22 particles with the Coulomb repulsion 1/r in a periodic 2D cell

22 identical classical particles lie in a periodic cell of area 22, which is a √3 : 2 rectangle. They and their images interact by v(r) = 1/r, in a uniform neutralizing background. Enclose e₀, the least value of the energy per particle e.

Bounds, including those on the frustration, are rounded outwards (lower ones down, upper ones up) after allowing for numerical error, which can move even a round value. Gaps come from the printed bounds.

The edges are 4.365, 5.04, and the wave exp(2πik·x) with indices (n₁ n₂) has k² = q/76.21, where q = 4n₁² + 3n₂². Take Ewald's split v = s + w with s = erfc(√π r)/r, and let a hat denote the Fourier transform. Then e = b + ½ Σ s(r) + ½ Σ m ŵ(k). The first sum is over a particle's partners and images, averaged over particles, and the second over k ≠ 0, with m = |Σ exp(2πik·x)|²/484. The constant is b = [−ŝ(0) − w(0)]/2 = −2. Both sums are nonnegative, so e₀ ≥ −2.0001.

A Bravais lattice fits if its reciprocal basis has integer indices with determinant ±22. The best found are:
basis | q | first three r (partners) | ½ Σ s | ½ Σ m ŵ | e, at most
(4 2) (3 −4) | 76, 84 | 0.999 (2), 1.05 (2), 1.212 (2) | 0.022402 | 0.022402 | −1.9551
(4 −2) (1 5) | 76, 79 | 0.999 (2), 1.018 (2), 1.291 (2) | 0.02385 | 0.02385 | −1.9523
(4 −1) (2 5) | 67, 91 | 0.938 (2), 1.093 (2), 1.276 (2) | 0.0268 | 0.0268 | −1.9464
(2 −4) (5 1) | 64, 103 | 0.916 (2), 1.163 (2), 1.207 (2) | 0.02873 | 0.02873 | −1.9425
None of 304 numerical descents beats the first.

Following Delsarte and Yudin, move a function g(x) = Σ g_k cos(2πk·x)/22 from the first sum to the second. Both stay nonnegative if g lies below s summed over images and g_k ≥ −ŵ(k), and the bound rises by [g₀ − g(0)]/2. Linear programs find g, and Taylor bounds on boxes prove the inequality. Gaps are relative to the 0.0449 between b and the upper bound. Unused waves have g_k = 0, so their ½ Σ m ŵ is dropped, which is listed for the best trial on the same scale. The relaxed (dual) optimum can give an unused wave an impossible m ≤ −0.002, and the first with k² < 5.5 is named.
q up to | waves | lower bound | gap | dropped | violated | seconds
19 | 20 | −1.9963 | 92% | 50% | m(0 3) = −0.034 | 0.1
48 | 46 | −1.9827 | 61% | 50% | m(1 4) = −0.28 | 0.1
84 | 78 | −1.9753 | 45% | 4.4% | m(1 6) = −0.12 | 0.4
163 | 150 | −1.9595 | 9.8% | under 0.1% | m(6 3) = −0.17 | 0.4
256 | 234 | −1.9590 | 8.7% | under 0.1% | m(8 1) = −0.019 | 0.8
379 | 344 | −1.9590 | 8.7% | under 0.1% | m(7 8) = −0.14 | 0.7
So −1.9590 ≤ e₀ ≤ −1.9551.

Some waves of the best certificate, with m averaged over those related by symmetry (uncertified; 0 means zero within the solvers' tolerance):
indices | number | q | k | ŵ | ŵ + g_k | m, relaxed | m, trial
(0 1) | 2 | 3 | 0.198 | 3.12 | 3.15 | 0 | 0
(1 0) | 2 | 4 | 0.229 | 2.47 | 2.49 | 0 | 0
(1 1) | 4 | 7 | 0.303 | 1.48 | 1.49 | 0 | 0
(3 3) | 4 | 63 | 0.909 | 0.0249 | 0.00616 | 0 | 0
(2 4) | 4 | 64 | 0.916 | 0.0236 | 0.00513 | 0 | 0
(4 0) | 2 | 64 | 0.916 | 0.0236 | 0.0025 | 0 | 0
(4 1) | 4 | 67 | 0.938 | 0.0200 | 0.0013 | 0 | 0
(0 5) | 2 | 75 | 0.992 | 0.0130 | 0 | 0.12 | 0
(4 2) | 4 | 76 | 0.999 | 0.0123 | 0 | 0.15 | 0.50
(1 5) | 4 | 79 | 1.018 | 0.0105 | 0 | 0.15 | 0
(3 4) | 4 | 84 | 1.050 | 0.00809 | 0 | 0.20 | 0.50
(2 5) | 4 | 91 | 1.093 | 0.00564 | 0 | 0.18 | 0
(4 3) | 4 | 91 | 1.093 | 0.00564 | 0 | 0.43 | 0
(5 0) | 2 | 100 | 1.145 | 0.00357 | 0 | 0.26 | 0
(5 1) | 4 | 103 | 1.163 | 0.00307 | 0 | 0.086 | 0
(0 6) | 2 | 108 | 1.190 | 0.00239 | 0 | 0.29 | 0
(3 5) | 4 | 111 | 1.207 | 0.00206 | 0.00076 | 0 | 0
(1 6) | 4 | 112 | 1.212 | 0.00196 | 0.00053 | 0 | 0.50
(4 4) | 4 | 112 | 1.212 | 0.00196 | 0.00056 | 0 | 0
(5 2) | 4 | 112 | 1.212 | 0.00196 | 0.00064 | 0 | 0
(7 2) | 4 | 208 | 1.652 | 2.09×10⁻⁵ | 0.00084 | 0 | 0.50
Over all waves, and from unrounded values, the trial's ½ Σ (ŵ + g_k) m is 39% of the gap, with 23% from (7 2), and its pairs' s − g is the rest.

The infinite triangular crystal has e = −1.96052. This cell provably frustrates it, by between 0.0015 and 0.0055 per particle.